Kambe's coupling scheme for a Heisenberg magnet on a graph of seven sites and 15 bonds

Site i has spin sᵢ and spin vector Sᵢ (ħ = 1). Find the lowest eigenvalue E₀, and the fields h at which the magnetization jumps when −hΣᵢ Sᵢᶻ is added, for
  (a) H = 6S₁·S₅ + 3S₁·S₆ + 3S₁·S₇ − S₂·S₃ + 6S₂·S₅ + 3S₂·S₆ + 3S₂·S₇ + 6S₃·S₅ + 3S₃·S₆ + 3S₃·S₇ + 6S₄·S₅ + 3S₄·S₆ + 3S₄·S₇ + 3S₅·S₆ + 3S₅·S₇, with all spins 1/2
  (b) H = S₁·S₅ + 3S₁·S₆ + 3S₁·S₇ + S₂·S₃ + S₂·S₅ + 3S₂·S₆ + 3S₂·S₇ + S₃·S₅ + 3S₃·S₆ + 3S₃·S₇ + S₄·S₅ + 3S₄·S₆ + 3S₄·S₇ + 3S₅·S₆ + 3S₅·S₇, with spin 1 on sites 1, 2, 3, 4 and 5; 1/2 on sites 6 and 7
  (c) H = −2S₁·S₅ + S₁·S₆ + S₁·S₇ − S₂·S₃ − 2S₂·S₅ + S₂·S₆ + S₂·S₇ − 2S₃·S₅ + S₃·S₆ + S₃·S₇ − 2S₄·S₅ + S₄·S₆ + S₄·S₇ + S₅·S₆ + S₅·S₇, with all spins 1/2
  (d) H = −S₁·S₅ + 2S₁·S₆ + 2S₁·S₇ + 4S₂·S₃ − S₂·S₅ + 2S₂·S₆ + 2S₂·S₇ − S₃·S₅ + 2S₃·S₆ + 2S₃·S₇ − S₄·S₅ + 2S₄·S₆ + 2S₄·S₇ + 2S₅·S₆ + 2S₅·S₇, with all spins 1/2

(a) Let A = S₂ + S₃, B = S₁ + A, C = B + S₄, D = C + S₅, F = S₆ + S₇, S = D + F. Then
  H = −S₂·S₃ + 6C·S₅ + 3D·F = −(1/2)A² − 3C² + (3/2)D² − (3/2)F² + (3/2)S² − 3/2.
These squares commute, a group of spin p has the square p(p + 1), and only the triangle rule ties their spins. For each spin of each group, keep the least sum of the terms within it, with the spins of its two parts that reach it:
  For A, spin 0 gives 0; 1 gives −1
  For B, spin 1/2 from (1/2, 1) gives −1; 3/2 from (1/2, 1) gives −1
  For C, spin 0 from (1/2, 1/2) gives −1; 1 from (1/2, 1/2) gives −1 − 6 = −7; 2 from (3/2, 1/2) gives −1 − 18 = −19
  For D, spin 1/2 from (1, 1/2) gives −7 + 9/8 = −47/8; 3/2 from (2, 1/2) gives −19 + 45/8 = −107/8; 5/2 from (2, 1/2) gives −19 + 105/8 = −47/8
  For F, spin 0 gives 0; 1 gives −3
  For S, spin 1/2 from (3/2, 1) gives −107/8 − 3 + 9/8 = −61/4; 3/2 from (3/2, 1) gives −107/8 − 3 + 45/8 = −43/4; 5/2 from (3/2, 1) gives −107/8 − 3 + 105/8 = −13/4; 7/2 from (5/2, 1) gives −47/8 − 3 + 189/8 = 59/4

So E₀ = −61/4 − 3/2 = −67/4, at total spin 1/2. Minimizing each square separately would give −85/4, 27% too low. The slopes of the lower convex hull of the last line are the fields: the magnetization jumps to 3/2 at h = 9/2, to 5/2 at h = 15/2 and to 7/2 at h = 18.

(b) With the same groups,
  H = S₂·S₃ + C·S₅ + 3D·F = (1/2)A² − (1/2)C² − D² − (3/2)F² + (3/2)S² − 3.
The least partial sums are
  For A, spin 0 gives 0; 1 gives 1; 2 gives 3
  For B, spin 0 from (1, 1) gives 1; 1 from (1, 0) gives 0; 2 from (1, 1) gives 1; 3 from (1, 2) gives 3
  For C, spin 0 from (1, 1) gives 0; 1 from (1, 1) gives −1; 2 from (1, 1) gives −3; 3 from (2, 1) gives 1 − 6 = −5; 4 from (3, 1) gives 3 − 10 = −7
  For D, spin 0 from (1, 1) gives −1; 1 from (2, 1) gives −3 − 2 = −5; 2 from (3, 1) gives −5 − 6 = −11; 3 from (4, 1) gives −7 − 12 = −19; 4 from (4, 1) gives −7 − 20 = −27; 5 from (4, 1) gives −7 − 30 = −37
  For F, spin 0 gives 0; 1 gives −3
  For S, spin 0 from (1, 1) gives −5 − 3 = −8; 1 from (2, 1) gives −11 − 3 + 3 = −11; 2 from (3, 1) gives −19 − 3 + 9 = −13; 3 from (4, 1) gives −27 − 3 + 18 = −12; 4 from (5, 1) gives −37 − 3 + 30 = −10; 5 from (5, 1) gives −37 − 3 + 45 = 5; 6 from (5, 1) gives −37 − 3 + 63 = 23

So E₀ = −13 − 3 = −16, at total spin 2. Minimizing each square separately would give −46, 188% too low. The magnetization jumps to 3 at h = 1, to 4 at h = 2, to 5 at h = 15 and to 6 at h = 18.

(c) With the same groups,
  H = −S₂·S₃ − 2C·S₅ + D·F = −(1/2)A² + C² − (3/2)D² − (1/2)F² + (1/2)S² + 3/2.
The least partial sums are
  For A, spin 0 gives 0; 1 gives −1
  For B, spin 1/2 from (1/2, 1) gives −1; 3/2 from (1/2, 1) gives −1
  For C, spin 0 from (1/2, 1/2) gives −1; 1 from (1/2, 1/2) gives −1 + 2 = 1; 2 from (3/2, 1/2) gives −1 + 6 = 5
  For D, spin 1/2 from (0, 1/2) gives −1 − 9/8 = −17/8; 3/2 from (1, 1/2) gives 1 − 45/8 = −37/8; 5/2 from (2, 1/2) gives 5 − 105/8 = −65/8
  For F, spin 0 gives 0; 1 gives −1
  For S, spin 1/2 from (3/2, 1) gives −37/8 − 1 + 3/8 = −21/4; 3/2 from (5/2, 1) gives −65/8 − 1 + 15/8 = −29/4; 5/2 from (5/2, 1) gives −65/8 − 1 + 35/8 = −19/4; 7/2 from (5/2, 1) gives −65/8 − 1 + 63/8 = −5/4

So E₀ = −29/4 + 3/2 = −23/4, at total spin 3/2. Minimizing each square separately would give −53/4, 130% too low. The magnetization jumps to 5/2 at h = 5/2 and to 7/2 at h = 7/2.

(d) With the same groups,
  H = 4S₂·S₃ − C·S₅ + 2D·F = 2A² + (1/2)C² − (3/2)D² − F² + S² − 21/8.
The least partial sums are
  For A, spin 0 gives 0; 1 gives 4
  For B, spin 1/2 from (1/2, 0) gives 0; 3/2 from (1/2, 1) gives 4
  For C, spin 0 from (1/2, 1/2) gives 0; 1 from (1/2, 1/2) gives 1; 2 from (3/2, 1/2) gives 4 + 3 = 7
  For D, spin 1/2 from (0, 1/2) gives −9/8; 3/2 from (1, 1/2) gives 1 − 45/8 = −37/8; 5/2 from (2, 1/2) gives 7 − 105/8 = −49/8
  For F, spin 0 gives 0; 1 gives −2
  For S, spin 1/2 from (3/2, 1) gives −37/8 − 2 + 3/4 = −47/8; 3/2 from (5/2, 1) gives −49/8 − 2 + 15/4 = −35/8; 5/2 from (5/2, 1) gives −49/8 − 2 + 35/4 = 5/8; 7/2 from (5/2, 1) gives −49/8 − 2 + 63/4 = 61/8

So E₀ = −47/8 − 21/8 = −17/2, at total spin 1/2. Minimizing each square separately would give −17, 100% too low. The magnetization jumps to 3/2 at h = 3/2, to 5/2 at h = 5 and to 7/2 at h = 7.